# Anderson's bound from overlapping clusters, with boundary terms: one C–N π bond and one C–O π bond of the molecule CC1=NC(=O)N1

The molecule C₃H₄N₂O (SMILES CC1=NC(=O)N1, with its heavy atoms numbered from the left). Bond lengths in Å: C2–N3 1.31; C4–O 1.18. We keep 4 electrons in 4 atom-centred combinations of RHF/6-31G orbitals, and freeze the other 40. They are 1 = p(C2), 2 = p(N3), 3 = p(C4), 4 = p(O). Only the Coulomb integrals (pp|qq) are kept, and the mean field of the others is included in h. Off-diagonal elements of h that are smaller than 40 millihartree are dropped.

H = Σ h_pq E_pq + ½ Σ (pq|rs) (E_pq E_rs − δ_qr E_ps), where E_pq = a†_p↑ a_q↑ + a†_p↓ a_q↓. It is defined by these rounded integrals, in units of 5 millihartree, with h_pq = h_qp and (pq|rs) = (qp|rs) = (rs|pq). Any others are zero.
h11 = −212, h22 = −278, h33 = −278, h44 = −304, h12 = −34, h23 = −26, h34 = −38
(11|11) = 123, (11|22) = 68, (11|33) = 52, (11|44) = 34, (22|22) = 140, (22|33) = 65, (22|44) = 42, (33|33) = 130, (33|44) = 75, (44|44) = 164

Proved bounds are rounded outwards, and the gaps between them come from the printed numbers. Means, estimates and other approximate numbers below are rounded one at a time, so a list of them can miss its exact total in the last digit, and one that shows as zero may just be small. The bounds and gains that are used to compare choices come from unrounded coefficients, so a proof with rounded ones can differ from them. Choices that are combined are tuned again together, so their gains do not simply add.

The aim is to bound the lowest energy E of 4 electrons from below. If H is a sum of terms H_c on small clusters, and each has the lowest level e_c, then every H_c − e_c is a sum of squares, and E ≥ Σ e_c. Let z1 = E_11 − 1 be the excess of electrons in orbital 1, S1 its spin, T12 = E_12 + E_21 a hop and P12 = (E_12² + E_21²)/2 a pair hop, and so on.

## A trial state

For an upper bound use a Gutzwiller state ψ. Start from the determinant with these molecular orbitals, given as unnormalized combinations of orbitals 1 to 4:
two electrons in each of (−2, 0, 9, 20) and (16, 20, 5, −1)
Expand it in occupations of the original orbitals, and multiply each term by g_p for every doubly occupied p, with g = (0.55, 0.8, 0.95, 0.45).
Summing exactly over its determinants gives ⟨z⟩ ≈ (−0.26, 0.20, −0.20, 0.25) and E ≤ −844.78.

## Making H short-ranged

Choose a few clusters so that every hop and exchange integral lies in one, preferring those whose couplings are strong and share an orbital: A = {1, 2, 3} and B = {2, 3, 4}. We allow at most four clusters of three orbitals, and stop sooner if an extra one would add little in that respect.
In terms of the z, H has the constant −736, the linear terms 3.5 z1 − 33 z2 − 21 z3 − 71 z4, and the repulsion ½ Σ J_pq z_p z_q, with J_pq = (pp|qq). The repulsion reaches beyond the clusters, so split it into a part that fits inside them and a long-ranged part W(z) that is a sum of squares when the charges add up to zero. The more is kept inside, the less is lost with W. Tuned numerically for clusters that share each term equally, and rounded, the part inside is
43 z1² + 19.8 z2² + 10.3 z3² + 66.5 z4² − 0.7 z1 z2 − 21.2 z1 z3 − 39.9 z2 z3 − 23.7 z2 z4 + 4.8 z3 z4
Exact elimination shows that the rest, W, is nonnegative for charges that add up to zero. So W(z − m) ≥ 0 for m = (−0.3, 0.2, −0.2, 0.3), which is near ⟨z⟩ and has the same sum as z. Dropping that square leaves W(z) − W(z − m), which has at most a constant and terms that are linear in z. Since Σ z = 0, we can also take a tuned chemical potential μ = −25.6 from every linear term and put it in the constant, which matters because the number of electrons in a cluster is not fixed. Then
H ≥ −736 + 27.3 z1 − 9.2 z2 + 2.8 z3 − 47.2 z4 + 43 z1² + 19.8 z2² + 10.3 z3² + 66.5 z4² − 0.7 z1 z2 − 21.2 z1 z3 − 39.9 z2 z3 − 23.7 z2 z4 + 4.8 z3 z4 − 34 T12 − 26 T23 − 38 T34

## Equal shares

Divide each term about equally among the clusters that contain it:
HA = 27.3 z1 − 4.6 z2 + 1.4 z3 + 43 z1² + 9.9 z2² + 5.2 z3² − 0.7 z1 z2 − 34 T12 − 21.2 z1 z3 − 19.9 z2 z3 − 13 T23
HB = −4.6 z2 + 1.4 z3 − 47.2 z4 + 9.9 z2² + 5.1 z3² + 66.5 z4² − 20 z2 z3 − 13 T23 − 23.7 z2 z4 + 4.8 z3 z4 − 38 T34

| cluster | lowest level, rounded down, with its three best numbers of electrons |
| --- | --- |
| A | −52.5 with 2 (singlet); −52.53 with 3 (doublet); −46.43 with 4 (singlet) |
| B | −44.03 with 2 (singlet); −58.43 with 3 (doublet); −58.42 with 4 (singlet) |

So E ≥ −736 − 52.53 − 58.43 = −846.96.

## Where the clusters disagree

The bound can be low because we dropped a square, or because the separate ground states of the clusters fail to fit together into one state of all the electrons. To fit, they must at least agree about the orbitals that they share. We compare seven types of operator on those orbitals: charges, squared charges, products of charges, hops, spin couplings, pair hops and hops times charges, by which we mean (z_p + z_q) T_pq. Here are the means in those ground states, for up to three operators of each type, on which they differ most.

| operator | in each cluster | in ψ |
| --- | --- | --- |
| z2 | 0.19 in A, −0.01 in B | 0.20 |
| z3 | 0.01 in A, −0.25 in B | −0.20 |
| z2² | 0.38 in A, 0.04 in B | 0.37 |
| z3² | 0.05 in A, 0.39 in B | 0.38 |
| T23 | 0.48 in A, 0.41 in B | 0.58 |
| (z2 + z3) T23 | 0.09 in A, −0.10 in B | 0.02 |

Adding x times an operator to one cluster and taking it from another leaves the sum unchanged. To first order it raises the bound by x times the difference of the means, so it should be added where its mean is larger. But that holds only until another level of a cluster becomes its lowest, which can be almost at once, as tuning μ tends to leave two levels nearly tied. So the means are only a guide. Even operators that aren't in H can be moved.

Here is the bound when some types of operator may be moved in the best way, with μ and the split of the repulsion tuned again each time (computed, not proved). With exactly equal shares it is about −846.93, and all the types together would give about −845.02. To find which of them matter, add them one at a time, best first. Stop at four, or once all the rest would gain less than 1 millihartree or 8% of the remaining gap to the upper bound. Besides rounding, two things can make a proof fall short of these bounds: its tuning favours small coefficients, and leaves W a safety margin.

Alone: charges, −845.74; squared charges, −846.20; products of charges, −846.93; hops, −846.90; spin couplings, −846.92; pair hops, −846.93; hops times charges, −845.83. Take the charges.

Adding next: squared charges, −845.04; products of charges, −845.73; hops, −845.69; spin couplings, −845.73; pair hops, −845.73; hops times charges, −845.47. Take the squared charges.

## A second bound

Tuned again for that choice, and rounded, the part inside is
45.4 z1² + 33.8 z2² + 19.9 z3² + 64.1 z4² + 15.8 z1 z2 − 9.1 z1 z3 − 16.2 z2 z3 − 12 z2 z4 + 12.1 z3 z4
Exact elimination shows that the new W is also nonnegative for charges that add up to zero. With the same m, and μ = −28,
H ≥ −736.004 + 30.26 z1 − 6.22 z2 + 5.74 z3 − 44.24 z4 + 45.4 z1² + 33.8 z2² + 19.9 z3² + 64.1 z4² + 15.8 z1 z2 − 9.1 z1 z3 − 16.2 z2 z3 − 12 z2 z4 + 12.1 z3 z4 − 34 T12 − 26 T23 − 38 T34

Letting the charges and squared charges move, and rounding, gives
HA = 30.26 z1 − 8.7 z2 − 1.6 z3 + 45.4 z1² + 33.3 z2² + 0.4 z3² + 15.8 z1 z2 − 34 T12 − 9.1 z1 z3 − 8.1 z2 z3 − 13 T23
HB = 2.48 z2 + 7.34 z3 − 44.24 z4 + 0.5 z2² + 19.5 z3² + 64.1 z4² − 8.1 z2 z3 − 13 T23 − 12 z2 z4 + 12.1 z3 z4 − 38 T34

| cluster | lowest level, rounded down, with its three best numbers of electrons |
| --- | --- |
| A | −50.91 with 2 (singlet); −50.98 with 3 (doublet); −51 with 4 (singlet) |
| B | −58.11 with 2 (singlet); −58.14 with 3 (doublet); −58.18 with 4 (singlet) |

So E ≥ −736.004 − 51 − 58.18 = −845.184.

The lower bound is at most 0.41 below the upper bound. Evaluating each nonnegative part in ψ shows where that slack lies.

| part | slack |
| --- | --- |
| the dropped square W(z − m) | 0.06 |
| cluster A, above its lowest level | 0.12 |
| cluster B, above its lowest level | 0.22 |
| rounding of the total and of the rows above | 0.01 |

## Result

So, rounding outwards, −845.19 ≤ E ≤ −844.78 is proved for this Hamiltonian. The window is 0.41 wide (about 2.0 millihartree). Diagonalizing in floating point gives E ≈ −845.02, which isn't part of the proof.

# The same method for one Ge–Ge σ bond and one Ge–H σ bond of digermane with its H3–Ge1–Ge2–H6 dihedral at 60°

Digermane (Ge₂H₆, SMILES [GeH3][GeH3], with its heavy atoms numbered from the left), with its H3–Ge1–Ge2–H6 dihedral at 60°. Bond lengths in Å: Ge1–Ge2 2.36; Ge1–H4 1.50. We keep 4 electrons in 4 atom-centred combinations of RHF/def2-SVP orbitals, and freeze the other 66. They are 1 = sp(Ge1→H4), 2 = s(H4), 3 = sp(Ge1→Ge2), 4 = sp(Ge2→Ge1). Only the Coulomb integrals (pp|qq) and the larger exchange integrals (pq|pq) are kept, and the mean field of the others is included in h. Off-diagonal elements of h that are smaller than 40 millihartree are dropped.

H = Σ h_pq E_pq + ½ Σ (pq|rs) (E_pq E_rs − δ_qr E_ps), where E_pq = a†_p↑ a_q↑ + a†_p↓ a_q↓. It is defined by these rounded integrals, in units of 5 millihartree, with h_pq = h_qp and (pq|rs) = (qp|rs) = (rs|pq). Any others are zero.
h11 = −245, h22 = −269, h33 = −260, h44 = −222, h12 = −57, h13 = −13, h34 = −47
(11|11) = 89, (11|22) = 77, (11|33) = 73, (11|44) = 47, (22|22) = 156, (22|33) = 54, (22|44) = 37, (33|33) = 91, (33|44) = 64, (44|44) = 92
(13|13) = 8

The aim is to bound the lowest energy E of 4 electrons from below.

## A trial state

For an upper bound use a Gutzwiller state ψ. Start from the determinant with these molecular orbitals, given as unnormalized combinations of orbitals 1 to 4:
two electrons in each of (15, 20, 1, −1) and (1, −1, 18, 20)
Expand it in occupations of the original orbitals, and multiply each term by g_p for every doubly occupied p, with g = (1, 0.7, 0.95, 0.8).
Summing exactly over its determinants gives ⟨z⟩ ≈ (−0.09, 0.09, −0.02, 0.02) and E ≤ −824.67.

## Making H short-ranged

Choose a few clusters so that every hop and exchange integral lies in one, preferring those whose couplings are strong and share an orbital: A = {1, 2, 3} and B = {1, 3, 4}. We allow at most four clusters of three orbitals, and stop sooner if an extra one would add little in that respect.
In terms of the z, H has the constant −648, the linear terms −7.5 z1 − 23 z2 − 27.5 z3 − 28 z4, and the repulsion ½ Σ J_pq z_p z_q, with J_pq = (pp|qq) − ½ (pq|pq) for p ≠ q and J_pp = (pp|pp). An exchange integral also contributes (pq|pq)(P_pq − 2 S_p·S_q). The repulsion reaches beyond the clusters, so split it into a part that fits inside them and a long-ranged part W(z) that is a sum of squares when the charges add up to zero. Tuned numerically for clusters that share each term equally, and rounded, the part inside is
20.4 z1² + 68 z2² + 19 z4² + 42.9 z1 z2 − 0.6 z1 z3 − 4.1 z1 z4 − 1.5 z2 z3 − 8.5 z3 z4
Exact elimination shows that the rest, W, is nonnegative for charges that add up to zero. So W(z − m) ≥ 0 for m = (−0.1, 0.1, 0, 0), which is near ⟨z⟩ and has the same sum as z. Dropping that square leaves W(z) − W(z − m), which has at most a constant and terms that are linear in z. Since Σ z = 0, we can also take a tuned chemical potential μ = −28.9 from every linear term and put it in the constant, which matters because the number of electrons in a cluster is not fixed. Then
H ≥ −648 + 19.99 z1 + 4.49 z2 − 0.01 z3 − 0.51 z4 + 20.4 z1² + 68 z2² + 19 z4² + 42.9 z1 z2 − 0.6 z1 z3 − 4.1 z1 z4 − 1.5 z2 z3 − 8.5 z3 z4 − 57 T12 − 13 T13 − 16 S1·S3 + 8 P13 − 47 T34

## Equal shares

Divide each term about equally among the clusters that contain it:
HA = 10 z1 + 4.49 z2 + 10.2 z1² + 68 z2² + 42.9 z1 z2 − 57 T12 − 0.3 z1 z3 − 6.5 T13 − 8 S1·S3 + 4 P13 − 1.5 z2 z3
HB = 9.99 z1 − 0.01 z3 − 0.51 z4 + 10.2 z1² + 19 z4² − 0.3 z1 z3 − 6.5 T13 − 8 S1·S3 + 4 P13 − 4.1 z1 z4 − 8.5 z3 z4 − 47 T34

| cluster | lowest level, rounded down, with its three best numbers of electrons |
| --- | --- |
| A | −98.39 with 2 (singlet); −98.39 with 3 (doublet); −98.38 with 4 (singlet) |
| B | −82.04 with 2 (singlet); −82.04 with 3 (doublet); −62.79 with 4 (singlet) |

So E ≥ −648 − 98.39 − 82.04 = −828.43.

## Where the clusters disagree

The bound can be low because we dropped a square, or because the separate ground states of the clusters fail to fit together into one state of all the electrons. Here are the means in those ground states, for up to three operators of each type, on which they differ most.

| operator | in each cluster | in ψ |
| --- | --- | --- |
| z1 | −0.04 in A, 0.00 in B | −0.09 |
| z1² | 0.43 in A, 0.01 in B | 0.42 |
| z3² | 0.01 in A, 0.43 in B | 0.43 |
| T13 | 0.16 in A, 0.22 in B | 0.22 |

Here is the bound when some types of operator may be moved in the best way, with μ and the split of the repulsion tuned again each time (computed, not proved). With exactly equal shares it is about −828.42, and all the types together would give about −824.85.

Alone: charges, −824.89; squared charges, −828.35; products of charges, −828.42; hops, −828.36; spin couplings, −828.42; pair hops, −828.42; hops times charges, −828.09. Take the charges.

## A second bound

Tuned again for that choice, and rounded, the part inside is
0.3 z1² + 55.9 z2² + 0.2 z3² + 31 z4² + 10.8 z1 z2 − 20.4 z1 z3 − 12.1 z1 z4 − 13.3 z2 z3 + 3.9 z3 z4
Exact elimination shows that the new W is also nonnegative for charges that add up to zero. With the same m, and μ = −23.7,
H ≥ −648.001 + 13.98 z1 − 1.5 z2 − 6.01 z3 − 6.51 z4 + 0.3 z1² + 55.9 z2² + 0.2 z3² + 31 z4² + 10.8 z1 z2 − 20.4 z1 z3 − 12.1 z1 z4 − 13.3 z2 z3 + 3.9 z3 z4 − 57 T12 − 13 T13 − 16 S1·S3 + 8 P13 − 47 T34

Letting the charges move, and rounding, gives
HA = 13.9 z1 − 1.5 z2 + 0.2 z3 + 0.1 z1² + 55.9 z2² + 0.1 z3² + 10.8 z1 z2 − 57 T12 − 10.2 z1 z3 − 6.5 T13 − 8 S1·S3 + 4 P13 − 13.3 z2 z3
HB = 0.08 z1 − 6.21 z3 − 6.51 z4 + 0.2 z1² + 0.1 z3² + 31 z4² − 10.2 z1 z3 − 6.5 T13 − 8 S1·S3 + 4 P13 − 12.1 z1 z4 + 3.9 z3 z4 − 47 T34

| cluster | lowest level, rounded down, with its three best numbers of electrons |
| --- | --- |
| A | −94.93 with 2 (singlet); −94.92 with 3 (doublet); −94.98 with 4 (singlet) |
| B | −82.04 with 2 (singlet); −82.11 with 3 (doublet); −82.1 with 4 (singlet) |

So E ≥ −648.001 − 94.98 − 82.11 = −825.091.

The lower bound is at most 0.43 below the upper bound.

| part | slack |
| --- | --- |
| the dropped square W(z − m) | 0.13 |
| cluster A, above its lowest level | 0.17 |
| cluster B, above its lowest level | 0.12 |
| rounding of the total and of the rows above | 0.01 |

## Result

So, rounding outwards, −825.10 ≤ E ≤ −824.67 is proved for this Hamiltonian. The window is 0.43 wide (about 2.1 millihartree). Diagonalizing in floating point gives E ≈ −824.85, which isn't part of the proof.